A band-filling lower bound for the Kondo lattice model on the two-leg ladder with flux π at n = 5/6

Spin-½ electrons move on an infinite one-dimensional lattice with sites A and B in each cell. Each site i also has a localized spin ½, labelled i′. Each cell's bonds, with the far end's cell offset in brackets, are of two types:
  α: A–A(1), with t = 1; B–B(1), with t = −1
  β (rungs): A–B, with t = 0.7
Each site has three bonds.

  H = −Σ_bonds t T_ij + Σ_sites J_K S_i·S_i′,

with T_ij = Σ_σ (c†_iσ c_jσ + h.c.), n_i = n_i↑ + n_i↓ and S_i the spin at i. Here J_K = 2. There are n = 5/6 electrons per site, or 5/3 per cell, and e is the ground-state energy per site. How well does Pauli's principle for composite fermions bound e?

Bounds are rounded outwards (lower ones down, upper ones up). Gaps and percentages come from the printed numbers.

All sites are equivalent, so a ground state averaged over lattice symmetries and spin rotations has ⟨n_iσ⟩ = 5/12. Let F_i = (S_i′·σ)c_i, with σ the Pauli matrices, and y = S_i·S_i′. Summed over spin, c†F = 2y and F†F = (3/4)n_i − 2y. The mean anticommutators are 1 for c and 3/4 − 2⟨y⟩ for F, with no cross term, and ⟨y⟩ ≥ −5/8 makes the latter at most 2. For any μ and λ, H − (μ − 3λ/4)N is a quadratic form in (c, F), and each level ε of the hopping matrix gives it the block [[ε − μ, 0.5 + λ/2], [0.5 + λ/2, λ]]. Since 0 ≤ A†A ≤ {A, A†} for any sum A of these operators, the matching block of occupations lies between 0 and diag(1, 2). Its least energy f is the sum of the negative eigenvalues of that diagonal matrix times the form's block. They solve E² − τE + D = 0, with τ the product's trace and D its determinant. With both spins,
  e ≥ (5/6)μ − 0.625λ + 2 avg f(ε),
where avg is the mean over the levels.

At wave number k the levels solve ε² − 2.49 − 2 cos 2k = 0. Let w sum the products of t over the walks of j steps from A to each site. By j:
    1: 1 on A(−1), A(1); 0.7 on B. Σw² = 2.49.
    2: 2.49 on A; 1 on A(−2), A(2). Σw² = 8.2001.
    3: 3.49 on A(−1), A(1); 1.743 on B; 1 on A(−3), A(3); 0.7 on B(−2), B(2). Σw² = 30.378249.
    4: 8.2001 on A; 4.98 on A(−2), A(2); 1 on A(−4), A(4). Σw² ≈ 118.84.
    5: 13.1801 on A(−1), A(1); 5.98 on A(−3), A(3); 5.74007 on B; 3.486 on B(−2), B(2); 1 on A(−5), A(5); 0.7 on B(−4), B(4). Σw² ≈ 479.18.
The moment M_j = avg ε^j is (−1)^j w at the start, and M_2j = Σw². So M_2 = 2.49, M_4 = 8.2001, M_6 = 30.378249 and M_8 ≈ 118.84, and odd ones vanish. Numbers marked ≈ are rounded from exact fractions, which the later steps use.

A site's |t| add up to 2.7, so x = ε/2.7 lies in [−1, 1], and any polynomial p(x) ≤ f there gives a bound. It suffices that p ≤ 0, p ≤ τ and p² − τp + D ≥ 0, which exact root isolation confirms. The mean of x^j is M_j/2.7^j, shown rounded where it is long.
  μ = −0.7, λ = 0.2: τ = ε + 1.1, D = 0.4ε − 0.44, p = −0.912x² + 1.113x − 0.34, and −17/24 + 2(−0.34 − 0.912 × 83/243) gives e ≥ −2.0114.
  μ = −0.7, λ = 0.1: τ = ε + 0.9, D = 0.2ε − 0.465, p = 0.093x⁴ + 0.167x³ − 0.86x² + 0.99x − 0.392, and −31/48 + 2(−0.392 − 0.86 × 83/243 + 0.093 × 0.15430) gives e ≥ −1.9887.
  μ = −0.7, λ = 0.1: τ = ε + 0.9, D = 0.2ε − 0.465, p = −0.185x⁶ − 0.195x⁵ + 0.43x⁴ + 0.353x³ − 1.015x² + 0.951x − 0.369, and −31/48 + 2(−0.369 − 1.015 × 83/243 + 0.43 × 0.15430 − 0.185 × 0.078412) gives e ≥ −1.9736.
For the last, with each entry rounded from its exact value:
ε | τ | D | roots | f | p
−2.7 | −1.800 | −1.005 | −2.247, 0.447 | −2.247 | −2.248
−2.025 | −1.125 | −0.870 | −1.652, 0.527 | −1.652 | −1.653
−1.35 | −0.450 | −0.735 | −1.111, 0.661 | −1.111 | −1.112
−0.675 | 0.225 | −0.600 | −0.670, 0.895 | −0.670 | −0.674
0 | 0.900 | −0.465 | −0.367, 1.267 | −0.367 | −0.369
0.675 | 1.575 | −0.330 | −0.187, 1.762 | −0.187 | −0.188
1.35 | 2.250 | −0.195 | −0.084, 2.334 | −0.084 | −0.085
2.025 | 2.925 | −0.060 | −0.020, 2.945 | −0.020 | −0.021
2.7 | 3.600 | 0.075 | 0.021, 3.579 | 0 | −0.030

Upper bounds come from trial states. Uncorrelated sites, filled at random so as to minimize just the on-site terms, have energy −1.25. A Fermi sea among frozen local spins (hardly any net spin) gives e ≤ −1.4614. Matrix-product states of bond dimension 16, 40 and 100 give e ≤ −1.7256, −1.7804 and −1.7920. A gap is the distance from a lower bound to −1.7920, relative to the energy −1.25 + 1.7920 = 0.5420 gained over the uncorrelated sites.

Higher degrees use longer walks:
highest degree allowed | μ | λ | lower bound | gap | seconds
2 | −0.7 | 0.2 | −2.0114 | 40% | 0.2
4 | −0.7 | 0.1 | −1.9887 | 36% | 0.1
6 | −0.7 | 0.1 | −1.9736 | 34% | 0.2
8 | −0.74 | 0.12 | −1.9628 | 32% | 0.2
12 | −0.75 | 0.13 | −1.9623 | 31% | 0.3
16 | −0.75 | 0.13 | −1.9618 | 31% | 0.5
24 | −0.75 | 0.13 | −1.9617 | 31% | 1

Bounding the two parts of H separately gives −1.3758 for the free band (at degree 24) and −1.25 for the on-site term, or −2.6258 together, a gap of 154%. The table's last row closes 80% of that. With λ = 0, which leaves out the identity for F†F, degree 24 gives −2.0389 in place of −1.9617.

Anderson's bound instead spreads one cell of H − μN over equivalent terms of an operator h on the sites A0 A1 B1 A2, numbered from 1, and takes its lowest level over all particle numbers. Symmetries may change signs of c, so within a type a hopping on a bond of opposite t counts with a minus sign. Sites are named by position, so B1 is site B of cell 1. The best weights, at μ = −0.69, round to
  h = −2(T_12 + T_24)/2 − 0.7 T_23 + 0.37(S_1·S_1′ + S_4·S_4′)/2 + 3.57 S_2·S_2′ + 0.06 S_3·S_3′ + 0.23(n_1 + n_4)/2 + 1.12 n_2 + 0.03 n_3.
With 0, 1, 2, … electrons the lowest levels are about 0.00, −2.51, −2.722, −2.727, −2.726, −2.63, −2.40, −1.62, 2.76. The proved minimum gives e ≥ [−2.7266 − 0.69 × 5/3]/2 = −1.9383. A separate certificate, not shown, has less rounded coefficients, and its own minimum over all particle numbers gives −1.9378.
Below, J_K varies, and new upper bounds are from mean-field states or uncorrelated sites.
J_K | separate parts | degree 24 | cluster | upper bound
0.5 | −1.6883 | −1.4454 | −1.5727 | −1.3795
1 | −2.0008 | −1.5803 | −1.6347 | −1.3970
2 | −2.6258 | −1.9617 | −1.9378 | −1.7920
4 | −3.8758 | −2.9858 | −2.9993 | −2.5000
8 | −6.3758 | −5.3505 | −5.3834 | −5.0000
The cluster beats the degree-24 bound at J_K = 2.

Result: −1.9378 ≤ e ≤ −1.7920, a gap of 27%. The lower bound comes from the separate certificate for the cluster. The best mean-field energy found, −1.4614, is too high by 0.3306 to 0.4764.